A Delsarte–Yudin test of orthogonal simplices with 2, 3 and 3 vertices as a ground state of exp(−2r²) on S⁴

N = 8 classical particles lie on the unit sphere in ℝ⁵, and r is the chord between two. The energy E sums exp(−2r²) over all 28 pairs, and E₀ is its minimum. The candidate is the vertices of regular simplices of 2, 3 and 3 points, centred at 0 in mutually orthogonal subspaces.

Bounds are rounded outwards (lower ones down, upper ones up). Unlike other decimals, differences from a bound (also as percentages) use its printed value.

The simplices contain 1 pair with inner product −1 and 6 pairs with inner product −1/2, and the other 21 pairs are orthogonal.

With t = x·y = 1 − r²/2, a pair has f(t) = exp(4t − 4). The zonal polynomials of S⁴ are P₁ = t, P₂ = (5t² − 1)/4, P₃ = (7t³ − 3t)/4, P₄ = (21t⁴ − 14t² + 1)/8, … Decimals are calculated from unrounded values, and then rounded.
t | partners n (mean) | f | P₂ | P₃ | P₄
−1 | 1/4 | 0.00033546 | 1 | −1 | 1
−1/2 | 3/2 | 0.0024788 | 1/16 | 5/32 | −19/128
0 | 21/4 | 0.018316 | −1/4 | 0 | 1/8
So E/N = ½ Σ n f = 0.04998. The candidate's structure factors S_k = 1 + Σ n P_k are S₁ = 0, S₂ = 1/32, S₃ = 63/64, S₄ = 431/256, so it's a 1-design. Any configuration's S_k are sums of squares, and for h = Σ c_k P_k,
2E/N = 8c₀ − h(1) + Σ n (f − h) + Σ_(k≥1) c_k S_k.
A bound needs h ≤ f and c₁, c₂, … ≥ 0.

Interpolating f at its own −1, −1/2, −1/2, 0, 0 gives Newton coefficients 0.00033546, 0.0042866, 0.011257, 0.032261, 0.047059, and h = 0.04927 + 0.12743 P₁ + 0.13278 P₂ + 0.072217 P₃ + 0.017927 P₄. It proves E₀/N ≥ −0.00274, and misses the candidate by (c₂S₂ + c₃S₃ + c₄S₄)/2 ≈ 0.0527.

In an ideal 2-design, the 7 partners would have Σt = −1, Σt² = 3/5. Radau quadrature puts them at −1 and the root of 15t + 1, with weights 0.57, 6.43. The divided differences of f at −1, −1/15, −1/15 are
order 0: 0.00033546, 0.014028, 0.014028
order 1: 0.014671, 0.056114
order 2: 0.044403
Newton's products expand as
t + 1 = 1 + P₁
(t + 1)(t + 1/15) = 4/15 + (16/15) P₁ + (4/5) P₂
So h = 0.026847 + 0.062034 P₁ + 0.035522 P₂. The slack f − h = (t + 1)(t + 1/15)² f⁽³⁾(ξ)/6 is nonnegative, like every derivative of f. Hence E₀/N ≥ (8c₀ − h(1))/2 ≈ (8 × 0.026847 − 0.1244)/2, and
0.04518 ≤ E₀/N ≤ 0.04998.

These bounds differ by 0.00480, which is 9.6% of the upper bound. Of the slack, 69.3% comes from t = −1/2, 19.1% from t = 0 and 11.6% from S₂. The candidate is not a ground state: numerical descent reaches a verified E/N ≤ 0.04950, which is below the candidate's E/N by 0.000480, or 10% of the gap. So 0.04518 ≤ E₀/N ≤ 0.04950.

Lower degrees give 0.036 (degree 1, contacts at −0.143).